Intermediate Hamiltonians for the exponential-cosine screened Coulomb potential

In the continuum in three dimensions, H = −½∇² + V(r) in atomic units, with V(r) = −e^(−0.1r) cos(0.1r)/r. Bound the lowest level E with ℓ = 0 and with ℓ = 1, by splitting off a solvable Coulomb Hamiltonian H₀ and projecting the rest on N functions. Errors, in brackets, are relative to the binding energy.

Bounds are rounded outwards (lower ones down, upper ones up), and the Sturmians' κ and Z in the safe direction. Errors come from the printed numbers.

Write H = H₀ + W with W > 0. By Cauchy–Schwarz, W ≥ Σ|i⟩(B⁻¹)ᵢⱼ⟨j| for any N functions, where Bᵢⱼ = ⟨i|1/W|j⟩. Bazley takes H₀'s lowest eigenstates, so the levels are bounded below by those of an N×N matrix, but capped at the first level of H₀ that is left out. Ritz's upper bound uses ⟨i|W|j⟩ in place of B⁻¹. Integrals and eigenvalues are enclosed in interval arithmetic, and errors are measured from the middle of a validated node count's interval. The tables give that matrix's lowest eigenvalue, the cap, and the resulting bounds.

For ℓ = 0, −0.400884775 < E < −0.400884774, and the next level is between −0.0349414 and −0.0349413. The base potential −1/r leaves W = 1/r − cos(0.1r)e^(−0.1r)/r. H₀'s levels begin −0.5, −1/8 and −1/18, and its first two reduced radial functions are r e^(−r) and (1 − r/2)r e^(−r/2). In the first, ⟨1/W⟩ ≈ 10.090076, whose inverse 0.09910728 replaces ⟨W⟩ = 4841/48841 ≈ 0.0991175. For N = 2, with normalized functions, B ≈ [[10.09008, −0.08248023], [−0.08248023, 11.09231]] and B⁻¹ ≈ [[0.0991133, 0.000736987], [0.000736987, 0.0901580]].
N | matrix's lowest | cap | lower | Ritz | lower, next level
1 | −0.40089272 | −1/8 | −0.4008928 (0.0020%) | −0.4008824 (0.00059%) | −0.1250 (258%)
2 | −0.40088818 | −1/18 | −0.4008882 (0.00085%) | −0.40088407 (0.00018%) | −0.0556 (59%)
3 | −0.40088749 | −1/32 | −0.4008875 (0.00068%) | −0.40088428 (0.00012%) | −0.034959 (0.051%)
4 | −0.40088726 | −0.02 | −0.4008873 (0.00063%) | −0.40088434 (0.00011%) | −0.034958 (0.048%)
6 | −0.40088709 | −1/98 | −0.4008871 (0.00058%) | −0.40088439 (0.000096%) | −0.034956 (0.042%)

Bound Coulomb states are not complete, but the Sturmians Sₙ, which are r e^(−κr) times Laguerre polynomials orthonormal in the weight 1/r, are. With a base −Z/r, they make H₀ + ½κ² diagonal, with entries κ(n + 1) − Z for n = 0, 1, …. Projecting W on Sₙ/r then proves E ≥ −½κ² if that diagonal plus B⁻¹ is positive, and no omitted entry is negative. Any Z ≥ 1 keeps W positive, and Z is taken about as large as the omitted entries allow. The Ritz column uses its own κ, at which −½κ² is its result. For N = 1, κ = 0.895486 and Z = 1.79 give the entries −0.894514 and 0.000972, and B⁻¹ ≈ 0.89451439 lifts the first to 3.9×10⁻⁷. For N = 2, κ = 0.8954195 and Z = 2.6 give the entries −1.7045805, −0.809161 and 0.0862585. Then B ≈ [[0.585748913, 0.0248419696], [0.0248419696, 0.554449375]], and the sum [[0.005885866, −0.07663703], [−0.07663703, 0.9978639]] has determinant 5.9×10⁻⁸.
N | κ | Z | lower | Sturmian Ritz | time
1 | 0.895486 | 1.79 | −0.400948 (0.016%) | −0.3948 (1.5%) | 80 ms
2 | 0.8954195 | 2.6 | −0.4008881 (0.00083%) | −0.400818 (0.017%) | 0.2 s
From below, these Sturmians don't beat the best result with six bound states.

For ℓ = 1, −0.03246881 < E < −0.03246880. With the base −1/r, H₀'s levels begin −1/8, −1/18 and −1/32, and its first two reduced radial functions are r²e^(−r/2) and (1 − r/6)r²e^(−r/3). In the first, ⟨1/W⟩ ≈ 10.79561, whose inverse 0.0926302 replaces ⟨W⟩ = 5148341/55383364 ≈ 0.0929583. For N = 2, with normalized functions, B ≈ [[10.795613, −0.60802613], [−0.60802613, 14.193360]] and B⁻¹ ≈ [[0.092854253, 0.0039777623], [0.0039777623, 0.070625883]].
N | matrix's lowest | cap | lower | Ritz
1 | −0.0323698 | −1/18 | −0.0556 (71%) | −0.03204 (1.3%)
2 | −0.03247851 | −1/32 | −0.0324786 (0.030%) | −0.032435 (0.10%)
3 | −0.03247829 | −0.02 | −0.0324783 (0.029%) | −0.032451 (0.055%)
4 | −0.03247762 | −1/72 | −0.0324777 (0.027%) | −0.032456 (0.039%)
6 | −0.03247691 | −1/128 | −0.0324770 (0.025%) | −0.0324591 (0.030%)
The cap sets the lower bound on E at N = 1.

With Sturmians, the entries are κ(n + 2) − Z. For N = 1, κ = 0.334 and Z = 1 give the entries −0.332 and 0.002, and B⁻¹ ≈ 0.419372 lifts the first to 0.087. For N = 2, κ = 0.2643 and Z = 1.05 give the entries −0.5214, −0.2571 and 0.0072. Then B ≈ [[1.737045, 0.6228343], [0.6228343, 1.740731]], and the sum [[0.139017, −0.236298], [−0.236298, 0.401919]] has determinant 0.000037.
N | κ | Z | lower | Sturmian Ritz | time
1 | 0.334 | 1 | −0.0558 (72%) | none found | 0.1 s
2 | 0.2643 | 1.05 | −0.0350 (7.8%) | none found | 0.2 s
3 | 0.2563 | 1.28 | −0.03285 (1.2%) | −0.0285 (12%) | 0.4 s
4 | 0.25507 | 1.53 | −0.032531 (0.19%) | −0.03160 (2.7%) | 0.6 s
6 | 0.25484 | 2 | −0.0324718 (0.0092%) | −0.032425 (0.13%) | 1.0 s
From below, six Sturmians beat the best result with six bound states.